Enclosing the natural occupation numbers of TiH₄

TiH₄ is a regular tetrahedron with twofold axes x, y and z. It has Ti–H = 1.69 Å. Ĥ is the Coulomb Hamiltonian of 8 electrons (18 more are frozen) in 9 orbitals: 4a₁² 3t₂⁶ of Hartree–Fock (RHF) in def2-TZVP, and the lowest 5 of the 6 virtual combinations closest to the MINAO space. Its rounded integrals define a finite-basis problem, not the continuum one. Energies are in mEh, with totals counted from E(RHF) = −850.602 Eh. The Fock levels are 4a₁ −482 (67% on H), 3t₂ −454 (70% on H), 1e 87 (100% on Ti) and 4t₂ 119 (71% on Ti). Percentages are uncertified weights of orbitals on sets of like atoms and, below, of vectors in excitations i → a of the RHF determinant (only the largest are listed).

ψ is the lowest of 1368 ¹A states (in D₂), and n₁ ≥ … ≥ n₉ are the eigenvalues of its spin-summed one-electron density matrix. Given sharp floors L under its energy and β under the next level, bound them from the energies E and occupations of trial states φ: configuration interaction with at most a given number of unpaired electrons, the seniority. Bounds are rounded outwards. Widths are taken from the printed bounds; other table entries, intermediate steps and diagnostics use unrounded values.

As an exception, sums of occupations come from their rounded bounds. The margin (±) from Weyl's inequality is rounded up.

The second ¹A level (87% 4a₁ → 1e), rounded down, is β = 155. A verified Cholesky factorization of Ĥ − β plus a rank-one term proves that only ψ lies below it (this step needs the whole matrix, and is not timed below). A converged Temple bound gives L ≈ −54.00149. By Eckart, the angle between φ and ψ has sin²θ ≤ (E − L)/(β − L). Half of any orbital's occupation is a probability, sin²α, and no measurement separates two states by more than their angle, so α moves by at most θ. By min–max this holds for each n_k.

Seniority 4 lies 0.32522 above L, so θ ≤ arcsin √(0.32522/209.001) ≈ 0.03946. Its n₅ = 0.0439 has α = 0.1488, so ψ's lies between 2 sin²(0.1488 − θ) and 2 sin²(0.1488 + θ), in [0.023, 0.071]. Its n₄ = 1.9574 has α = 1.4243, so ψ's lies between 2 sin²(1.4243 − θ) and 2 sin²(1.4243 + θ), in [1.931, 1.978]. Weyl's inequality with the trace distance gives only n₅ = 0.0439 ± 0.0789, which does not even prove it positive. The last column divides by the uncertified true n₅ = 0.0445.
φ | dimension | ms to find φ | E − L | θ ≤ | true θ (uncertified) | n₄ of φ | of ψ | n₅ of φ | of ψ | width/n₅
RHF | 1 | <0.1 | 54.0 | 0.534 | 0.27 | 2 | [1.483, 2] | 0 | [0, 0.517] | 12
seniority 0 | 126 | 0.8 | 33.1 | 0.410 | 0.22 | 1.9824 | [1.534, 2] | 0.0178 | [0, 0.466] | 10
seniority 2 | 336 | 6 | 31.8 | 0.401 | 0.21 | 1.9797 | [1.537, 2] | 0.0204 | [0, 0.463] | 10
seniority 4 | 1056 | 130 | 0.325 | 0.0395 | 0.019 | 1.9574 | [1.931, 1.978] | 0.0439 | [0.023, 0.071] | 1.1
seniority 6 | 1326 | 270 | 0.00319 | 0.00391 | 0.0015 | 1.9567 | [1.9543, 1.9590] | 0.0445 | [0.0422, 0.0469] | 0.11

With seniority 6's θ ≤ 0.00391:
occupation | φ's natural orbital | in φ | α | in ψ
n₁ | 100% 4a₁ | 1.9924 | 1.5091 | [1.9913, 1.9934]
n₂, n₃, n₄ | 100% 3t₂ | 1.9567 | 1.4231 | [1.9543, 1.9590]
n₅, n₆, n₇ | 100% 4t₂ | 0.0445 | 0.1498 | [0.0422, 0.0469]
n₈, n₉ | 100% 1e | 0.0020 | 0.0314 | [0.00151, 0.00250]

The weak occupations, from n₅ on, add up to [0.129, 0.146], while 8 less the others gives [0.129, 0.146]. Between 0.02 and 1.98, a common rule for choosing active orbitals, lie n₂ to n₇, and provably no others. Lowering L by 0.1 would widen n₅ to [0.032, 0.059], by 1 to [0.012, 0.095] and by 10 to [0, 0.256].

Varying Ti–H, with new orbitals, seniority 6 gives:
Ti–H | E − L | β − L | θ ≤ | n₄ of φ | of ψ | n₅ of φ | of ψ
1.50 Å | 0.00318 | 240 | 0.00364 | 1.9675 (3t₂) | [1.9656, 1.9693] | 0.0340 (4t₂) | [0.0321, 0.0360]
1.69 Å | 0.00319 | 209 | 0.00391 | 1.9567 (3t₂) | [1.9543, 1.9590] | 0.0445 (4t₂) | [0.0422, 0.0469]
1.90 Å | 0.00367 | 171 | 0.00464 | 1.9377 (3t₂) | [1.9344, 1.9410] | 0.0635 (4t₂) | [0.0602, 0.0668]
2.00 Å | 0.00446 | 154 | 0.00538 | 1.9256 (3t₂) | [1.9215, 1.9297] | 0.0756 (4t₂) | [0.0715, 0.0798]

So n₅ rises at each step from 1.50 Å to 2.00 Å.